12 repelling beads joined by 15 springs

Classical beads a to l move in a plane. Each of the springs ab, al, bc, bf, bk, cd, de, dg, dj, ef, gh, hi, hk, hl, ij has the energy r²/2, and each of the 66 pairs of beads adds 1/r, r being their distance. Springs can cross. Enclose the lowest energy E₀.

Bounds are rounded outwards (lower ones down, upper ones up), the best c down, and energies in other dimensions up. Unless stated otherwise, gaps come from the printed bounds.

For any w > 0, 1/r ≥ m(w) − wr²/2 with m = (3/2)w^(1/3), and equality at w = 1/r³. Giving each pair a weight w leaves Σ m(w) plus a quadratic form in the positions, with the matrix Ω = L − L(w), where L is the springs' graph Laplacian and L(w) that of the weights. So Ω ⪰ 0 proves E₀ ≥ Σ m(w).

Equal weights. The degrees are 2, 4, 2, 4, 2, 2, 2, 4, 2, 2, 2, 2, and det(λ − L) = λ(λ − 3)(λ² − 7λ + 8)(λ⁴ − 10λ³ + 32λ² − 39λ + 15)². Its lowest nonzero root, 0.7265, must cover the eigenvalue 12w of L(w), so w = 0.06054 (rounded down) and E₀ ≥ 38.87.

Paths. There are 15, 27, 21, 3 pairs at graph distances D = 1, 2, 3, 4. Try w = c/D³. By Cauchy–Schwarz a pair's r² is at most D times the sum of r² along a shortest path, so it loads each spring there by c/D², shared equally among such paths. The loads, divided by c, are
bc bk cd dg gh hk: 1 + 4/4 + (9/2)/9 + (1/2)/16 = 2.5313
ab bf de dj hi hl: 1 + 4/4 + 4/9 + 1/16 = 2.5069
al ef ij: 1 + 2/4 + 4/9 + 1/16 = 2.0069
Loads up to 1 keep Ω ⪰ 0, so c ≈ 0.3951. The unrounded c gives m ≈ 1.1006, 0.5503, 0.3669, 0.2752 and E₀ ≥ 39.89. Testing Ω directly allows c = 0.5042, for 43.27.

Free weights. E is convex in the Gram matrix of the beads, so its minimum in 11 dimensions is easy to find, and its unrounded distances give the best w, here rounded down.
pairs | D | r | w | m | r in 2D
ab bf de dj hi hl | 1 | 1.490 | 0.302 | 1.0064 | 1.57
al ef ij | 1 | 1.302 | 0.452 | 1.1512 | 1.39
bc bk cd dg gh hk | 1 | 1.400 | 0.364 | 1.0710 | 1.29
ac cj eg fk gl ik | 2 | 2.548 | 0.0604 | 0.5885 | 2.68
af ej il | 2 | 2.868 | 0.0424 | 0.5231 | 3.10
ah be bl df di hj | 2 | 2.293 | 0.0829 | 0.6540 | 2.45
ak ce cf gi gj kl | 2 | 1.709 | 0.2 | 0.8772 | 1.41
bd bh dh | 2 | 2.331 | 0.0789 | 0.6434 | 2.54
cg ck gk | 2 | 2.173 | 0.0974 | 0.6902 | 1.67
ad bi bj dl eh fh | 3 | 3.369 | 0.0261 | 0.4449 | 3.72
ae ai ei fj fl jl | 3 | 3.649 | 0.0205 | 0.4105 | 3.98
ag ci cl ek fg jk | 3 | 2.988 | 0.0374 | 0.5016 | 3.08
bg ch dk | 3 | 2.512 | 0.063 | 0.5969 | 2.43
aj el fi | 4 | 4.089 | 0.0146 | 0.3666 | 4.49
Ω has the diagonal 0.741, 2.229, 0.419, 2.229, 0.741, 0.741, 0.419, 2.229, 0.741, 0.741, 0.419, 0.741, and exact elimination finds only the positive pivots 0.741, 1.57, 0.200, 0.424, 0.456, 0.004, 0.153, 0.02, 0.01, 0.001, 0.001. So E₀ ≥ 45.23. Weights of 14 digits (0.01 s) give 45.25, and with the best of 150 descents in 2D,
45.25 ≤ E₀ ≤ 45.77.

Relative to the upper bound, the gap is 15% with equal weights, 13% with paths, 5.5% with the best c and 1.1% with free weights. The relaxed optimum spans 5 dimensions (numerically), with Σx² = 16.9, 16.9, 1.48, 1.48, 0.210 along its principal axes. The trial has Σx² = 20.5, 20.5. Of the gap, from unrounded values, 0.8% is the quadratic form Ω, and the tangents lose 99.2%, led by the rows of ak (36.9%), cg (26.3%) and bc (8.1%). The best energies found in 1D (62.17) and in 3D (45.31) obey the same bound.